Three electrons in a double well, in one dimension

Three electrons (ħ = m = 1) move in the continuum on the whole line, in the potential v(x) = −5 exp(−(x + 1.25)²) − 5 exp(−(x − 1.25)²). They have the softened Coulomb repulsion w(r) = 2/√(r² + 1). E is the lowest doublet.

Bounds, including those on v, orbital energies and Onsager's cost, are rounded outwards (lower ones down, upper ones up). Gaps and the percentage recovered come from the printed numbers.

Cutting the line at ±5 with Neumann conditions can only lower E, and v ≥ −0.001 outside. With one, two or three electrons out there, their repulsion dropped and the rest bounded as below, the energy is at least −6.565 − 0.001 = −6.566, −3.748 − 2 × 0.001 = −3.750 or −3 × 0.001 = −0.003. So a lower bound for |x| < 5 holds on the whole line, up to −6.566.

Inside the cuts, orbitals 1 to 7 have energies of at least −3.748, −3.587, −1.743, −0.984, −0.079, 0.134, 0.404. Dropping w gives E ≥ −2 × 3.748 − 3.587 = −11.083.

Onsager: w is positive definite, so the three electrons with countercharges 1.4 and 1.4 at −1.25 and 1.25 have energy ≥ 0, self-terms included. In place of their repulsion, v gains 1.4w(|x + 1.25|) + 1.4w(|x − 1.25|), at a cost of ½(3 + 1.4² + 1.4²)w(0) + 1.96w(2.5) ≤ 8.376. The new levels inside the cuts give E ≥ −2 × 0.106 + 0.035 − 8.376 = −8.553, recovering 77% of w's effect (about 3.30).

A preliminary trial state gives E ≤ −7.78. Bazley's inequality w ≥ P[P(w + c)⁻¹P]⁻¹P − c holds for any projection P and shift c > 0. If P keeps the orbital products with energy under the cutoff −7.78 + 3c, all others stay at or above −7.78, and a finite matrix gives the bound. Projected singly, the pairs in the orbitals (1,1,2), even or odd under exchange, would trade means for harmonic means:
pair | number | ⟨w⟩ | 1/⟨1/(w + 0.15)⟩ − 0.15
(1,1) even | 1 | 1.288 | 1.104
(1,2) odd | 1.5 | 1.270 − 0.462 ≈ 0.808 | 0.767
(1,2) even | 0.5 | 1.270 + 0.462 ≈ 1.732 | 1.683
First order is about −11.083 + 1.288 + 1.5 × 0.808 + 0.5 × 1.732 ≈ −7.717. The cutoff −7.33 keeps 14 doublets and gives −7.808. The best trial state's main configurations in the first eight orbitals have these uncertified weights.
orbitals | energy | in that matrix's lowest state | in the best trial state (hard-wall orbitals)
(1,1,2) | −2 × 3.748 − 3.587 = −11.083 | 0.9761 | 0.9733
(1,2,3) | −3.748 − 3.587 − 1.743 = −9.078 | 0.0175 | 0.0173
(1,1,4) | −2 × 3.748 − 0.984 = −8.480 | 0.0057 | 0.0062
(1,2,5) | −3.748 − 3.587 − 0.079 = −7.414 | 0.0007 | 0.0014
(2,3,3) | −3.587 − 2 × 1.743 = −7.073 | left out | 0.0006
(1,3,4) | −3.748 − 1.743 − 0.984 = −6.475 | left out | 0.0005
(1,2,7) | −3.748 − 3.587 + 0.404 = −6.931 | left out | 0.0002
all others | – | under 0.0005 | 0.0005

Rayleigh–Ritz with walls at ±5 gives upper bounds, and gaps are relative to w's effect, 3.30.
c | cutoff | Neumann states | lower | upper | gap | time
0.15 | −7.33 | 14 | −7.808 | −7.777 | 0.94% | 30 ms
0.7 | −5.68 | 36 | −7.7903 | −7.7827 | 0.23% | 30 ms
1.5 | −3.28 | 96 | −7.7865 | −7.7847 | 0.055% | 40 ms
3 | 1.22 | 328 | −7.78534 | −7.78512 | 0.0067% | 70 ms
7 | 13.22 | 1418 | −7.785200 | −7.785185 | 0.00045% | 0.98 s
So −7.785200 ≤ E ≤ −7.785185. The trial state has ⟨Σw⟩ ≈ 3.23 and largest natural occupations 1.992, 0.999, 0.007, 0.001, with 1.50 and 1.50 electrons nearest to x = −1.25 and 1.25.

Other repulsions give:
w | E
0.2/√(r² + 1) | [−10.74494, −10.74493]
0.5/√(r² + 1) | [−10.24408, −10.24406]
1/√(r² + 1) | [−9.41631, −9.41628]
3/√(r² + 1) | [−6.18518, −6.18495]